A four-state model of the electron repulsion of vinylene carbonate, bounded by hand

Vinylene carbonate, C₃H₂O₃, is the planar ring O–C(O)–O–CH–CH, numbered 1 to 5 in that order, with O6 on C2. The ring atoms lie on a circle in the yz plane, with z pointing from its centre to C2 and numbers increasing from +z towards +y, and outside bonds are radial. Its bonds, and their symmetric copies, are O1–C2 = 1.37, O3–C4 = 1.36, C4–C5 = 1.35, C2–O6 = 1.19 and C–H = 1.09 Å. Take the Coulomb Hamiltonian Ĥ of 8 π electrons (36 more are frozen) in 6 orbitals: π₁² π₂² π₃² π₄² of Hartree–Fock (RHF) in cc-pVDZ, and the 2 virtual π combinations closest to the STO-3G space. A is the electron repulsion, Σ1/r_ij over pairs of the 8 active electrons (in Eh).

Keep only the RHF determinant Φ and the normalized parts π₄² → π₅² of ĤΦ, π₃ → π₆ of AΦ and π₃² → π₆² of ĤΦ. In that order, rounding defines a finite model. With rows separated by semicolons, the energy above Φ's, in 0.01 Eh, is
H = [0, 11, 0, 10; 11, 69, 0, 0; 0, 0, 56, 13; 10, 0, 13, 103],
and A = 8.4493 + 0.01B, with
B = [0, 11, 20, 10; 11, 15, 0, 0; 20, 0, 40, 32; 10, 0, 32, 72].
Enclose ⟨B⟩ in the lowest eigenvector ψ of H, whose eigenvalue is E₀. Bounds are rounded outwards.

The bounds on s² and 2sΔ, and the second proof's energy U, are rounded up before they are used. Widths and the percentage come from the printed numbers.

Without its first row and column, H has Gershgorin discs that start at 69, 56 − 13 = 43 and 103 − 13 = 90. By interlacing, its second eigenvalue is at least β = 43. The discs of B give −41 ≤ B ≤ 114. A trial vector with mean energy U and variance σ² is within an angle of ψ whose sine s obeys s² ≤ σ²/(σ² + (β − U)²). If B has mean b and variance Δ² in it, splitting ψ along and across it gives b − 2sΔ − s²(b + 41) ≤ ⟨B⟩ ≤ b + 2sΔ + s²(114 − b).

Φ itself has U = b = 0, σ² = 11² + 10² = 221 and Δ² = 11² + 20² + 10² = 621. So s² ≤ 221/(221 + 43²) ≈ 0.107, 2sΔ ≤ 16.4, and ⟨B⟩ lies in [−21, 29].

First-order perturbation theory gives (1, −11/69, 0/56, −10/103), and 20 times that rounds to v = (20, −3, 0, −2). Then v·v = 413, Hv = (−53, 13, −26, −6) and Bv = (−53, 175, 336, 56), so U = −1087/413 ≈ −2.63196, σ² = 3690/413 − U² ≈ 2.0074, b = −1697/413 ≈ −4.109 and Δ² = 149466/413 − b² ≈ 345.0. So s² ≤ 2.0074/(2.0074 + 45.632²) ≈ 0.000964, 2sΔ ≤ 1.16, and ⟨B⟩ lies in [−5.4, −2.8].

Correcting each entry but the first by its residual over H_ii − U gives (20, −3 − 5.1/71.6, 26/58.6, −2 + 11.3/105.6), and 5 times that rounds to v = (100, −15, 2, −9). Then v·v = 10310, Hv = (−255, 65, −5, 99) and Bv = (−215, 875, 1792, 416), so U = −27376/10310 ≈ −2.655286, σ² = 79076/10310 − U² ≈ 0.61929, b = −34785/10310 ≈ −3.374 and Δ² = 4196170/10310 − b² ≈ 395.6. So s² ≤ 0.61929/(0.61929 + 45.655²) ≈ 0.000298, 2sΔ ≤ 0.687, and ⟨B⟩ lies in [−4.1, −2.6].

A second proof needs no gap. If H + λB − L is positive, its mean in ψ gives λ⟨B⟩ ≥ L − E₀ ≥ L − U, with U = −2.6552 from the last v. Each L is just under the lowest eigenvalue of H + λB, found numerically, at the best of 12 round λ of each sign. For λ = 0.05 and L = −2.8477 that matrix is [2.8477, 11.55, 1, 10.5; 11.55, 72.5977, 0, 0; 1, 0, 60.8477, 14.6; 10.5, 0, 14.6, 109.4477]. Eliminating from the last row up, exactly but shown rounded, leaves [1.84037, 11.55, −0.40067; 11.55, 72.5977, 0; −0.40067, 0, 58.9001], then [1.83764, 11.55; 11.55, 72.5977], and finally 1.83764 − 11.55²/72.5977 ≈ 9×10⁻⁵. All pivots are positive, so ⟨B⟩ ≥ (−2.8477 + 2.6552)/0.05 = −3.85.

For λ = −0.02 and L = −2.5955 that matrix is [2.5955, 10.78, −0.4, 9.8; 10.78, 71.2955, 0, 0; −0.4, 0, 57.7955, 12.36; 9.8, 0, 12.36, 104.1555]. Eliminating from the last row up, exactly but shown rounded, leaves [1.67342, 10.78, −1.56295; 10.78, 71.2955, 0; −1.56295, 0, 56.32875], then [1.63005, 10.78; 10.78, 71.2955], and finally 1.63005 − 10.78²/71.2955 ≈ 0.0001. All pivots are positive, so ⟨B⟩ ≤ (−2.5955 + 2.6552)/(−0.02) = −2.985.

The second proof's interval is 1.5 times narrower than the overlap of the first's intervals. Together they put ⟨B⟩ in [−3.85, −2.985], and this model's ⟨A⟩ in [8.4108, 8.41945] Eh. Diagonalization (uncertified) gives E₀ = −2.6614, a second eigenvalue of 52.7 against β = 43, and ⟨B⟩ = −3.426, of whose size the width is 25%. With all ¹A₁ states of these orbitals, ⟨A⟩ would be 8.385; the bounds cover neither the truncation nor the rounding.